8 repelling beads joined by 8 springs

Classical beads a to h move in three dimensions. Each of the springs ab, bc, cd, ch, de, ef, eh, fg has the energy r²/2, and each of the 28 pairs of beads adds −ln r, r being their distance. Springs can cross. Enclose the lowest energy E₀.

Bounds are rounded outwards (lower ones down, upper ones up), the best c down, and energies in other dimensions up. Gaps come from the printed bounds.

For any w > 0, −ln r ≥ m(w) − wr²/2 with m = (1 + ln w)/2, and equality at w = 1/r². Giving each pair a weight w leaves Σ m(w) plus a quadratic form in the positions, with the matrix Ω = L − L(w), where L is the springs' graph Laplacian and L(w) that of the weights. So Ω ⪰ 0 proves E₀ ≥ Σ m(w).

Equal weights. The degrees are 1, 2, 3, 2, 3, 2, 1, 2, and det(λ − L) = λ(λ − 2)²(λ² − 4λ + 1)(λ³ − 8λ² + 17λ − 8). Its lowest nonzero root, 0.26795, must cover the eigenvalue 8w of L(w), so w = 0.03349 (rounded down) and E₀ ≥ −33.56.

Paths. There are 8, 8, 6, 3, 2, 1 pairs at graph distances D = 1, 2, 3, 4, 5, 6. Try w = c/D². By Cauchy–Schwarz a pair's r² is at most D times the sum of r² along a shortest path, so it loads each spring there by c/D, shared equally among such paths. The loads, divided by c, are
bc ef: 1 + 3/2 + 3/3 + 2/4 + 2/5 + 1/6 = 4.5667
cd ch de eh: 1 + 2/2 + 2/3 + (3/2)/4 + 1/5 + (1/2)/6 = 3.325
ab fg: 1 + 1/2 + 2/3 + 1/4 + 1/5 + 1/6 = 2.7833
Loads up to 1 keep Ω ⪰ 0, so c ≈ 0.2190. The unrounded c gives m ≈ −0.2594, −0.9525, −1.3580, −1.6457, −1.8688, −2.0512 and E₀ ≥ −28.57. Testing Ω directly allows c = 0.2781, for −25.23.

Free weights. E is convex in the Gram matrix of the beads, so its minimum in 7 dimensions is easy to find, and its unrounded distances give the best w, here rounded down.
pairs | D | r | w | m
ab fg | 1 | 1.583 | 0.398 | 0.0393
bc ef | 1 | 2.295 | 0.189 | −0.3330
cd ch de eh | 1 | 1.765 | 0.321 | −0.0682
ac eg | 2 | 3.878 | 0.0665 | −0.8553
bd bh df fh | 2 | 3.987 | 0.0628 | −0.8839
ce | 2 | 3.278 | 0.093 | −0.6876
dh | 2 | 1.309 | 0.583 | 0.2302
ad ah dg gh | 3 | 5.555 | 0.0324 | −1.2148
be cf | 3 | 5.572 | 0.0322 | −1.2179
ae cg | 4 | 7.155 | 0.0195 | −1.4687
bf | 4 | 7.867 | 0.0161 | −1.5645
af bg | 5 | 9.450 | 0.0111 | −1.7504
ag | 6 | 11.033 | 0.00821 | −1.9012
Ω has the diagonal 0.432, 1.228, 1.958, 0.585, 1.958, 1.228, 0.432, 0.585, and exact elimination finds only the positive pivots 0.432, 0.389, 0.621, 0.174, 0.201, 0.05, 0.001. So E₀ ≥ −23.763. Weights of 14 digits (<0.01 s) give −23.737527, and with the best of 150 descents in 3D,
−23.737527 ≤ E₀ ≤ −23.737526.

Relative to the spring energy, which the virial theorem fixes at 14, the gap is 70% with equal weights, 35% with paths, 11% with the best c and under 0.0001% with free weights. The relaxed optimum spans 2 dimensions (numerically), with Σx² = 97.2, 0.857 along its principal axes. In a ground state the form ½ Σ Ω_ij x_i·x_j of the 14-digit weights can't exceed their gap, 1×10⁻⁶. Past its lowest 3, the eigenvalues of that Ω exceed 0.17, so the squared distances from a plane sum to at most 2×10⁻⁵. In 1D the best found is −23.271.